Is there a complete gap above band 1 of a centred rectangular lattice with plane group cm?

An atom in the infinite continuum has H = −∇² + V with

V = −4 cos x sin y − 2 cos x cos 3y.

The coordinates are the phases bᵢ·r of the conventional cell's reciprocal basis, so ∇² = ∂x² + 0.5∂y², with energies in units of ħ²b₁²/2m. Reciprocal vectors G = (h, j) have integer entries with h + j even, and |G|² = h² + 0.5j². Bound Δ = min E₂(k) − max E₁(k), over the whole Brillouin zone of the primitive cell.

Bounds are rounded outwards (lower ones down, upper ones up), and squared distances are rounded up. Percentages and bounds on Δ come from the printed numbers, unless marked “before rounding” or “by slope”.

Term by term V ≥ −(4×1 + 2×1) = −6, and subdividing the cell proves V ≥ v = −5.56. Treated as separate oscillators (uncertified), the wells give Δ ≈ 2.2.

well at (in units of π) | per primitive cell | V | curvatures κ | quanta √(2κ) | lowest level
(0, 0.64) | 1 | −5.56 | 5.56, 10.5 | 3.33, 4.58 | −1.61
(0, 0.07) | 1 | −2.45 | 2.45, 7.32 | 2.21, 3.83 | 0.57

Symmetry and time reversal leave 1/4 of the zone, a quadrilateral with corners Γ = (0, 0), (0, 1), (3/4, 0) and (1/4, 1), where |k|² ≤ 9/16. Plane waves up to a cutoff give upper bounds. On the rest H(k) ≥ d(G) = (|G| − |k|max)² − 5.56. If every d exceeds 0, subtracting Σ V|G⟩⟨G|V/(d) over them (Schur) gives a lower matrix, whose levels below 0 are lower bounds at every k. Where a coarse search puts the edges, the two matrices give:

G² up to | waves | least d | E₁ at (0, 1) | E₂ at (0, 1)
4 | 9 | (√5.5 − 0.750)² − 5.56 ≈ −3.0 | ≤ −1.64, no lower bound | ≤ 0.06, no lower bound
9.5 | 23 | (√12 − 0.750)² − 5.56 ≈ 1.8 | [−2.41, −2.09] | [−0.38, −0.26]
22 | 51 | (√24 − 0.750)² − 5.56 ≈ 11.7 | [−2.1640, −2.1620] | [−0.29498, −0.29433]
44 | 99 | (√48 − 0.750)² − 5.56 ≈ 32.6 | [−2.16328, −2.16326] | [−0.29476, −0.29475]

With 99 waves, the symmetry points and corners show that Δ ≤ −0.29 + 2.17 = 1.88:

k | levels for V = 0 | E₁ | E₂
Γ | 0, 3/2 (×4) | [−2.19, −2.18] | [−0.10, −0.09]
(1/2, 1/2) | 3/8 (×2) | [−2.18, −2.17] | [−0.23, −0.22]
(0, 1) | 1/2 (×2) | [−2.17, −2.16] | [−0.30, −0.29]
(3/4, 0) | 9/16 (×3) | [−2.17, −2.16] | [−0.28, −0.27]

In between, use that H(k) − |k|² is affine in k. Cut the domain into six cells and freeze the lowest state of each centre. Its energy is at least E₁ and convex in k, so the corners prove E₁ ≤ −2.03:

corners | top Ritz value there
Γ, (0, 1), (1/8, 1/2) | −2.06, −2.03, −2.16
Γ, (3/8, 0), (1/2, 1/2) | −2.08, −2.15, −2.07
Γ, (1/2, 1/2), (1/8, 1/2) | −2.08, −2.07, −2.15
(1/8, 1/2), (0, 1), (1/4, 1) | −2.11, −2.13, −2.13
(1/8, 1/2), (1/2, 1/2), (1/4, 1) | −2.12, −2.11, −2.10
(3/8, 0), (3/4, 0), (1/2, 1/2) | −2.13, −2.10, −2.11

For E₂, cut the domain afresh, and in each cell add to the lower matrix a large multiple of the projector on the centre's lowest state. That has rank one, so the least eigenvalue μ is still at most E₂. For any point c, μ − |k − c|² is concave in k, so its least value at the corners bounds the whole cell. With rounded entries this gives E₂ ≥ −0.37:

corners | μ there | c | squared distance to c | least difference
Γ, (0, 1/2), (1/8, 1/2) | −0.12, −0.22, −0.22 | (0.06, 0.45) | 0.11, 0.01, 0.01 | −0.23
Γ, (1/2, 1/2), (1/8, 1/2) | −0.12, −0.26, −0.22 | (0.34, 0.34) | 0.18, 0.04, 0.06 | −0.30
Γ, (3/4, 0), (1/2, 1/2) | −0.11, −0.29, −0.27 | (0.5, 0.08) | 0.26, 0.07, 0.09 | −0.37
(0, 1/2), (0, 1), (1/8, 1/2) | −0.22, −0.34, −0.22 | (0.01, 0.96) | 0.11, 0.01, 0.12 | −0.35
(1/8, 1/2), (0, 1), (1/4, 1) | −0.25, −0.31, −0.29 | (0.08, 0.88) | 0.08, 0.02, 0.04 | −0.33
(1/8, 1/2), (1/2, 1/2), (1/4, 1) | −0.23, −0.23, −0.31 | (0.31, 0.85) | 0.10, 0.10, 0.02 | −0.33

Conversely, E₁ ≥ −2.1632729 at (0, 1) and E₂ ≤ −0.2947573 there too, so Δ ≤ 1.8685156. The slack is the distance to that, as a share of its size. Now bisect the worst cell repeatedly, each half keeping its parent's bound if that is better. Here the corner values and distances aren't rounded. For comparison, the last column uses only that √(E + 5.56) has slope at most 1 in k, with at least as many cells.

cells | max E₁ ≤ | min E₂ ≥ | Δ ≥ | slack | time | Δ ≥, by slope
2 + 2 | −1.93 | −0.54 | 1.39 | 26% | 38 ms | −2.06
6 + 6 | −2.03 | −0.36 | 1.67 | 11% | 0.2 s | −1.00
24 + 24 | −2.139 | −0.297 | 1.842 | 1.4% | 0.7 s | 0.50
100 + 100 | −2.1617 | −0.2948 | 1.8669 | 0.086% | 2.9 s | 1.27
400 + 100 | −2.1632691 | −0.2947597 | 1.8685094 | 0.00033% | 5.0 s | 1.60

So 1.8685094 ≤ Δ ≤ 1.8685156, and the gap is complete. Before rounding, the cutoff's uncertainty in the two levels behind the upper bound makes up nearly all of this interval. Discarding the cells whose bounds rule them out puts the maximum within 0.074 of (0, 1) and the minimum within 0.004 of (0, 1), up to symmetry. The oscillator estimate is about 1.2 times the gap.

The same proof at other depths gives:

V scaled by | max E₁ | min E₂ | Δ
0.25 | [0.12, 0.13] | [0.43, 0.44] | [0.30, 0.32]
0.5 | [−0.54, −0.52] | [0.27, 0.28] | [0.79, 0.82]
0.75 | [−1.31, −1.30] | [0.01, 0.02] | [1.31, 1.33]
1 | [−2.1632729, −2.1632691] | [−0.2947597, −0.2947573] | [1.8685094, 1.8685156]